Random pinning in a harmonic plaquette square lattice: the zero-point energy

Atoms of mass 1 on the infinite plaquette square lattice (disjoint 2×2 plaquettes, joined by link bonds) have one displacement x each. A site has 2 plaquette bonds and 2 link bonds. A bond costs ½K(x_i − x_j)², with K = 10 (plaquette) and 1 (link), and each site has a tether 5x². Independently, with probability 3/4, each tether is removed.
Bound the quantum ground-state energy per atom, e, with ħ = 1.

Bounds and ranges, including those in percent, are rounded outwards (lower ends down, upper ends up). Gaps and other percentages come from the printed bounds.

Let ξ = 1 or 0 be the factor on a tether's stiffness, so that ξ_k = ⟨ξᵏ⟩ = 1/4 for every k ≥ 1. With D the force-constant matrix in mass-weighted coordinates, e = ½ tr √D per atom. This is 2.747551 to 2.747552 if every ξ = 1, and 2.149635 to 2.149726 if every ξ = 0. It is jointly concave in the ξ's and, as a trace norm, jointly convex in their square roots. By Jensen's inequality, the uniform crystal with ξ = 1/4 gives e ≤ 2.334, and that with ξ = 1/16 = ⟨√ξ⟩² gives e ≥ 2.201. Raising one ξ lowers D^(−1/2), and with it the slope of e in any other, so e is also concave in the probability. Two pure domains thus give e ≥ 1/4 × 2.747551 + 3/4 × 2.149635 ≥ 2.299.

At most μ₀ = 1 mode per atom can have ω > 0. The moments μ_k = tr Dᵏ per atom are sums over closed walks on the atoms. Staying has the weight (22 + 10ξ)/m, and stepping along a bond −K/m. Using one tether j times brings a factor ξ_j:
μ₁ = 22 + 10ξ₁ = 49/2
μ₂ = 686 + 440ξ₁ + 100ξ₂ = 821
μ₃ = 23980 + 20580ξ₁ + 6600ξ₂ + 1000ξ₃ = 31025
μ₄ = 902872 + 959200ξ₁ + 371200ξ₂ + 40400ξ₁² + 88000ξ₃ + 10000ξ₄ = 1262497

Now 2e sums ω over the modes, and μ_k sums ω²ᵏ. By Hölder's inequality, e ≤ ½√(μ₀μ₁) ≤ 2.4749 and e ≥ ½√(μ₁³/μ₂) ≥ 2.1161. Polynomials that are nonnegative for ω ≥ 0 and have no odd power beyond ω, summed over the modes, do better:
(ω − 3)²(ω − 6)²(ω² + 18ω + 99) = ω⁶ − 108ω⁴ + 6075ω² − 26244ω + 32076 ≥ 0, so 52488e ≤ 32076μ₀ + 6075μ₁ − 108μ₂ + μ₃, or e ≤ 2.3486.
ω(ω − 5)²(ω − 7)²(179ω³ + 4296ω² + 37081ω + 120960) = 179ω⁸ − 27717ω⁶ + 1642929ω⁴ − 56182175ω² + 148176000ω ≥ 0, so 296352000e ≥ 56182175μ₁ − 1642929μ₂ + 27717μ₃ − 179μ₄, or e ≥ 2.2323.

Such polynomials with n double roots need the moments up to μ_2n, and the best roots are Gauss nodes. The moments are exact, from an expansion in the fluctuations of ξ with the listed number of terms.
n | μ_2n/μ_(2n−1) | terms | e ≥ | e ≤ | gap/upper bound | seconds from n − 1 to n
2 | 40.7 | 22 | 2.240 | 2.347 | 4.6% | 0.003
3 | 44.1 | 70 | 2.282 | 2.318 | 1.6% | 0.003
4 | 45.6 | 210 | 2.3012 | 2.3144 | 0.57% | 0.004
5 | 46.3 | 610 | 2.3055 | 2.3131 | 0.33% | 0.006
6 | 46.8 | 1732 | 2.3082 | 2.3124 | 0.18% | 0.01
8 | 47.4 | 13370 | 2.31076 | 2.31203 | 0.055% | 0.09
10 | 47.9 | 99682 | 2.31157 | 2.31196 | 0.017% | 1
12 | 48.3 | 727857 | 2.311778 | 2.311928 | 0.0065% | 11
13 | 48.5 | 1955816 | 2.311830 | 2.311924 | 0.0041% | 28
In all, 2.311830 ≤ e ≤ 2.311924.

The random mixture lies 0.550% to 0.558% above two pure domains. At other probabilities, with n = 12:
probability | μ₁ | μ₂ | e ≥ | e ≤ | excess over domains
0.1 | 31 | 1172 | 2.692139 | 2.692140 | 0.162% to 0.163%
0.25 | 29.5 | 1091 | 2.607797 | 2.607802 | 0.373% to 0.375%
0.5 | 27 | 956 | 2.463211 | 2.463237 | 0.595% to 0.599%
0.9 | 23 | 740 | 2.21599 | 2.21651 | 0.29% to 0.33%